Bounds on the magnetization of the Hubbard model on a chain with triangles, four-rings, hexagons and five sites per cell at n = 4/5

Spin-½ electrons move on an infinite one-dimensional lattice with sites A, B, C, D and E in each cell. Each cell's bonds, with the far end's cell offset in brackets, are of four types:
  α: A–D, A–E, C–D, C–E
  β: B–E, D–B(1)
  γ: D–E(1)
  δ: E–D(1)
Coordination numbers are 2 for A, B and C, and 5 for D and E.

  H = −Σ_bonds t T_ij + Σ_sites U d_i,

with T_ij = Σ_σ (c†_iσ c_jσ + h.c.), n_i = n_i↑ + n_i↓ and d_i = n_i↑ n_i↓. Here t = 1 and U = 16. There are n = 4/5 electrons per site, or 4 per cell. Let m be twice the total Sᶻ per site, and e(m) the lowest energy per site at that m. How large can m be in a ground state, with and without a field term −b m?

Bounds are rounded outwards (lower ones down, upper ones up), the lines' intercepts down and trial values Φ up. Percentages come from the printed numbers, and the percentage of saturation is rounded up.

Lower bounds come from Anderson's argument. In a symmetry-averaged state equivalent terms have equal means, so one cell of H − μ Σ n_i − 2bSᶻ has the same mean as any cluster operator h with the same total coefficient for each type of term. That mean is at least the lowest level of h over all particle numbers, or the sum of these if several clusters share h. The equivalent sites are A ~ C and D ~ E. The coefficients are optimized on the sites A0 D0 B1 E1 (I) and D0 B1 E1 D2 (II), and then on D0 A1 B1 C1 D1 E1 D2, there with T_ij and S_i·S_j allowed on further pairs (S_i the spin at i), in 3 s a point. Sites are named by position, so B1 is site B of cell 1. Upper bounds are from matrix-product states of bond dimension up to 56. The gap between the two is given relative to the energy 0.687 that the lowest trial state gains over uncorrelated sites, filled at random so as to minimize just the on-site terms. These have energy 0.

At m = 1/5, with sites numbered from 1 as listed, the coefficients on four sites, at μ = 1.78 and b = 0, round to
  h on I = −4 T_12 − 1.32 T_23 − 0.22 T_34 − 0.75 T_24 + 32 d_1 + 12.4 d_3 + 20.99 d_2 + 1.29 d_4 − 3.56 n_1 − 1.36 n_3 − 2.02 n_2 − 0.4 n_4 − 0.01 Sᶻ_2 + 0.01 Sᶻ_4.
  h on II = −0.08 T_12 − 0.38 T_23 − 0.25 T_13 − T_34 + 3.6 d_2 + 0.38 d_1 + 5.62 d_3 + 3.72 d_4 − 0.42 n_2 − 0.14 n_1 − 0.67 n_3 − 0.33 n_4.
With 0, 1, 2, … electrons the lowest levels are about 0.00, −7.03, −9.59, −9.931, −9.930, −8.87, 2.11, 22.08, 52.00 on I; 0.00, −1.62, −2.31, −2.415, −2.413, −2.12, 0.94, 4.70, 10.20 on II. The proved minima give e ≥ [−9.9315 − 2.4149 + 1.78 × 4]/5 ≥ −1.046. A separate certificate, not shown, has less rounded coefficients, and its own minima over all particle numbers give −1.044.

At m = 2/3, the coefficients on four sites, at μ = 1.88 and b = 1.01, round to
  h on I = −4 T_12 − 0.64 T_23 − 0.49 T_34 − 0.51 T_24 + 32 d_1 + 9.18 d_3 + 16.42 d_2 + 1.45 d_4 − 3.76 n_1 − 1.15 n_3 − 2.25 n_2 − 0.24 n_4 − 4.04 Sᶻ_1 − 1.2 Sᶻ_3 − 2.09 Sᶻ_2 − 0.51 Sᶻ_4.
  h on II = −0.36 T_12 − 0.51 T_23 − 0.49 T_13 − T_34 + 6.82 d_2 + 0.94 d_1 + 8 d_3 + 5.19 d_4 − 0.73 n_2 − 0.01 n_1 − 0.79 n_3 − 0.47 n_4 − 0.82 Sᶻ_2 − 0.49 Sᶻ_1 − 0.67 Sᶻ_3 − 0.28 Sᶻ_4.
The levels are about 0.00, −8.76, −10.87, −11.327, −11.328, −9.91, −1.31, 12.99, 44.25 on I; 0.00, −2.22, −3.30, −3.485, −3.39, −2.20, 2.50, 8.90, 16.95 on II. The proved minima give e ≥ [−11.3277 − 3.4855 + 1.88 × 4 + 1.01 × 10/3]/5 ≥ −0.786. A separate certificate with less rounded coefficients gives −0.785.

The table's other lower bounds, including all those on 7 sites, come from separate certificates that are not shown. Unless stated otherwise, what follows uses the better lower bound in each row. Full polarization is m = 4/5. Each certificate holds at every m, as a line of slope b below e(m).
m | lower bound, 4 sites | lower bound, 7 sites | upper bound | gap | the better bound's line
0 | −1.044 | −0.763 | −0.687 | 11% | −0.763
1/5 | −1.044 | −0.763 | −0.686 | 11% | −0.766 + 0.011m
2/5 | −1.008 | −0.752 | −0.681 | 10% | −0.821 + 0.172m
8/15 | −0.910 | −0.713 | −0.619 | 14% | −0.958 + 0.459m
3/5 | −0.850 | −0.678 | −0.590 | 13% | −1.016 + 0.563m
2/3 | −0.785 | −0.637 | −0.562 | 11% | −1.067 + 0.645m
4/5 | −0.644 | −0.540 | −0.486 | 7.9% | –
At full polarization any large enough b will do, so no line is listed.

Without a field, no line may lie above a trial energy at the ground state's m. Here the state with m = 0 reaches −0.687, so m ≤ (−0.687 + 1.016)/0.563 ≤ 0.59. That is 74% of saturation at most. By convexity and spin reversal e(0) is the minimum, so full polarization costs at least −0.540 + 0.687 = 0.147 and at most −0.486 + 0.763 = 0.277 per site. To beat the state with m = 2/5, saturation needs b ≥ (−0.540 + 0.681)/0.4 ≥ 0.352.

In a field, m minimizes e − bm. A line a + sm and a trial value Φ of e − bm then require a + (s − b)m ≤ Φ.
  At b = 0.1 the state with m = 2/5 reaches −0.721, so m ≤ (−0.721 + 1.067)/(0.645 − 0.1) ≤ 0.64.
  At b = 0.3 the state with m = 2/5 reaches −0.801, so m ≥ (−0.801 + 0.763)/(0 − 0.3) ≥ 0.12 and m ≤ (−0.801 + 1.067)/(0.645 − 0.3) ≤ 0.78.
  At b = 0.4 the state with m = 2/5 reaches −0.841, so m ≥ (−0.841 + 0.763)/(0 − 0.4) ≥ 0.19.
  At b = 0.5 the state with m = 2/3 reaches −0.895, so m ≥ (−0.895 + 0.763)/(0 − 0.5) ≥ 0.26.

Convexity also brackets the field that holds a given m between chords (lower limits under 0.01 are left out):
  m = 1/5: b ≤ (−0.681 + 0.763)/0.2 ≤ 0.41
  m = 2/5: b ≤ (−0.486 + 0.752)/0.4 ≤ 0.67
  m = 8/15: b ≤ (−0.486 + 0.713)/(4/15) ≤ 0.86
  m = 3/5: b ≥ (−0.678 + 0.686)/0.4 ≥ 0.02 and b ≤ (−0.486 + 0.678)/0.2 ≤ 0.96
  m = 2/3: b ≥ (−0.637 + 0.681)/(4/15) ≥ 0.16 and b ≤ (−0.486 + 0.637)/(2/15) ≤ 1.14